A spin-6 Bose gas with collision energies 1, 2, 7, 8, 6, 0, 3: bounds for all particle numbers

N bosons of spin f = 6 share one spatial mode, so each has 13 states. With n_F the number of pairs of total spin F = 0, 2, 4, 6, 8, 10, 12,
H = n₀ + 2 n₂ + 7 n₄ + 8 n₆ + 6 n₈ + 3 n₁₂.
Bound the ground-state energy E_N for every N, and the energy per pair e = lim 2E_N/N².

Bounds are rounded outwards (lower ones down, upper ones up).

The energy per pair is linear in the fractions x_F of pairs with each F, and any condensate bounds it from above. In one Zeeman state the x_F are squared Clebsch–Gordan coefficients, and the energies are about 3 for |6⟩, 1.565 for |5⟩, 3.260 for |4⟩, 4.242 for |3⟩, 4.420 for |2⟩, 3.800 for |1⟩ and 3.619 for |0⟩. The lowest has x = (0, 0, 0, 0, 0, 11/23, 12/23) and the energy 36/23. Among all superpositions of two Zeeman states, the following have the two lowest interior minima. The state √p |6⟩ + √(1 − p) |3⟩ has at most 3 p² + 4.2420 (1 − p)² + (30/23) p(1 − p), which is at most 2.072 at p = 0.605. The state √p |6⟩ + √(1 − p) |4⟩ has 3 p² + (9972/3059) (1 − p)² + (66/23) p(1 − p), which is at most 2.278 at p = 0.538. A search over all 13 amplitudes finds nothing below the best of these, so e ≤ 1.566, with x ≈ (0, 0, 0, 0, 0, 0.478, 0.522).

For k = 1, …, 12, the rank-k multipole's square, N + 2 Σ R_k(F) n_F with the 6j symbol R_k(F) = 13{6 6 F; 6 6 k}, isn't negative. So G_k = Σ R_k(F) x_F ≥ −1/(N − 1), which tends to 0. Minimizing over the x_F under such conditions bounds e from below. Start from e ≥ 0 at x₁₀ = 1, and each time impose the violated one that gains most.
1. G₃ = (−308 x₀ − 184 x₂ + 19 x₄ + 140 x₆ + 58 x₈ − 132 x₁₀ + 121 x₁₂)/308 is −3/7 there. Imposing G₃ ≥ 0 gives e ≥ 1.565, at x₁₀ = 11/23 and x₁₂ = 12/23. In its place, G₂ (which was −0.36) would give 0.263 and G₄ (which was −0.034) would give 0.032.
All 12 now hold. As Σ x_F = 1,
x₀ + 2 x₂ + 7 x₄ + 8 x₆ + 6 x₈ + 3 x₁₂ = 36/23 + (84/23) G₃ + (71/23) x₀ + (662/253) x₂ + (1318/253) x₄ + (1208/253) x₆ + (948/253) x₈,
so for every N, (36/23) N(N − 1) − (84/23) N ≤ 2E_N ≤ (36/23) N(N − 1).

The two sides meet: e = 36/23, against a mean of 355/91 over all pair states. So the condensate |5⟩ is a global minimum, and any other also has G₃ = x₀ = x₂ = x₄ = x₆ = x₈ = 0. Unrounded, the best condensate has, for k ≤ 8, G₁ ≈ 0.60, G₂ ≈ 0.16, G₃ = 0, G₄ ≈ 0.092, G₅ ≈ 0.21, G₆ ≈ 0.21, G₇ ≈ 0.14, G₈ ≈ 0.061.

At finite N, the bounds on E_N are:
N | ≥ (same certificate) | ≥ (linear program at this N) | ≤ (diagonalization) | ≤ (condensate)
4 | 2.0 | 2.0 | 6.3 | 9.4
5 | 6.5 | 6.5 | 11.8 | 15.7
6 | 12.5 | 12.5 | 18.8 | 23.5
8 | 29.2 | 29.2 | 37.6 | 43.9
9 | 39.9 | 39.9 | 49.4 | 56.4